Building a superpotential for the Buckingham polarization potential, one function at a time

In the continuum in three dimensions, H = −∇² + V(r) (ħ = 1, mass ½), with V(r) = −6/(1 + r²)². Bound the lowest level E with ℓ = 0 by factorizing H. Errors are relative to the binding energy.

Bounds are rounded outwards (lower ones down, upper ones up). Errors come from the printed numbers, unless stated otherwise.

For ℓ = 0 and any φ(r), let A = d/dr − 1/r + φ. On reduced radial functions H = A†A + L, where L = V + φ′ + 2φ/r − φ², so E ≥ inf L (Barta), as A†A ≥ 0. If the solution of Au = 0 has a finite norm and energy, it gives the upper bound ⟨L⟩. Maximizing inf L is a convex problem. Of 27 candidate terms, each step adds the one that does best and can be rounded and proved in interval arithmetic, with near ties going to the shorter formula. A few of the others, picked by rank, are compared with it, using unrounded and uncertified optima. The tables give each step's bounds, L at a few radii, and the time to round and prove the lower bound. Errors are measured from the middle of the node count's interval.

1. Alone, r e^(−r) leaves an error of 49%. Using r/(1 + r²) instead would make it about the same, and using 1/(5 + r) instead would make it 3.5 times as large. With φ = 2.7r e^(−r), L = 8.1e^(−r) − 2.7r e^(−r) − 6/(1 + r²)² − 7.29r²e^(−2r) ≥ −0.504, tightest at r ≈ 0.80.
2. Adding r/(25 + r²) removes 63% of the error. That gain would be 99% as large with r e^(−0.2r), under 1% with 1/√r and under 1% with a constant. With φ = 2.3r e^(−r) + 5.1r/(25 + r²), L = 15.3/(25 + r²) + 6.9e^(−r) − 2.3r e^(−r) − 6/(1 + r²)² − 36.21r²/(25 + r²)² − 23.46r²e^(−r)/(25 + r²) − 5.29r²e^(−2r) ≥ −0.4, tightest at r ≈ 2.0. Here u = r (25 + r²)^(−2.55) exp(2.3e^(−r) + 2.3r e^(−r)).
3. Adding r/(1 + r²) removes 89% of the error. That gain would be 82% as large with r e^(−r²), under 1% with 1/√r and under 1% with a constant. With φ = 0.34r e^(−r) + 4.4r/(25 + r²) + 1.487r/(1 + r²), L = 4.461/(1 + r²) + 13.2/(25 + r²) + 1.02e^(−r) − 0.34r e^(−r) − 6/(1 + r²)² − 5.185169r²/(1 + r²)² − 13.0856r²/((1 + r²)(25 + r²)) − 28.16r²/(25 + r²)² − 1.01116r²e^(−r)/(1 + r²) − 2.992r²e^(−r)/(25 + r²) − 0.1156r²e^(−2r) ≥ −0.3461, tightest at r ≈ 0.83 and 2.6.
4. Adding r e^(−0.2r) removes 92% of the error. That gain would be 96% as large with r/√(1 + r²). With φ = −0.189r e^(−r) − 12.2r/(25 + r²) + 1.656r/(1 + r²) + 0.90785r e^(−0.2r), φ′ = 0.189(r − 1)e^(−r) + 12.2(5 + r)(r − 5)/(25 + r²)² − 1.656(1 + r)(r − 1)/(1 + r²)² + 0.18157(5 − r)e^(−0.2r) and L ≥ −0.33983, tightest at r ≈ 0.73 and 1.9.
5. Adding r/√(0.25 + r²) removes 42% of the error. That gain would be 92% as large with r/(0.25 + r²). With φ = −0.13r e^(−r) − 9.8r/(25 + r²) + 1.661r/(1 + r²) + 0.7819r e^(−0.2r) − 0.015018r/√(0.25 + r²), φ′ = 0.13(r − 1)e^(−r) + 9.8(5 + r)(r − 5)/(25 + r²)² − 1.661(1 + r)(r − 1)/(1 + r²)² + 0.15638(5 − r)e^(−0.2r) − 0.030036/(1 + 4r²)^(3/2) and L ≥ −0.33959, tightest at r ≈ 0.33, 0.86 and 1.9.

A validated node count gives −0.339257 < E < −0.339256.
step | lower | error | upper | error | L(0.2) | L(0.69) | L(1.4) | L(2.5) | L(5) | time
1 | −0.504 | 49% | u ∉ L² | – | 0.447 | −0.499 | −0.488 | −0.310 | −0.054 | 9 ms
2 | −0.4 | 18% | −0.3354 | 1.1% | 0.161 | −0.368 | −0.359 | −0.370 | −0.181 | 20 ms
3 | −0.3461 | 2.0% | −0.33914 | 0.034% | −0.2038 | −0.3443 | −0.3437 | −0.3458 | −0.3196 | 40 ms
4 | −0.33983 | 0.17% | u ∉ L² | – | −0.33728 | −0.33981 | −0.33952 | −0.33913 | −0.33841 | 0.1 s
5 | −0.33959 | 0.098% | u ∉ L² | – | −0.33876 | −0.33950 | −0.33946 | −0.33937 | −0.33610 | 0.1 s

Refitting without one term multiplies the final unrounded error by 1.9 (r e^(−r)), 3.6 (r/(25 + r²)), 160 (r/(1 + r²)), 5.3 (r e^(−0.2r)) and 1.7 (r/√(0.25 + r²)). At step 5 the dual optimum (uncertified), the lowest-energy distribution that these terms can't rule out, puts probabilities 0.076, 0.404, 0.425 and 0.095 at r ≈ 0.326, 0.882, 1.93 and 3.91. Its ⟨r⟩ ≈ 1.57 and ⟨V⟩ ≈ −1.26 compare with the true 1.58 and −1.26.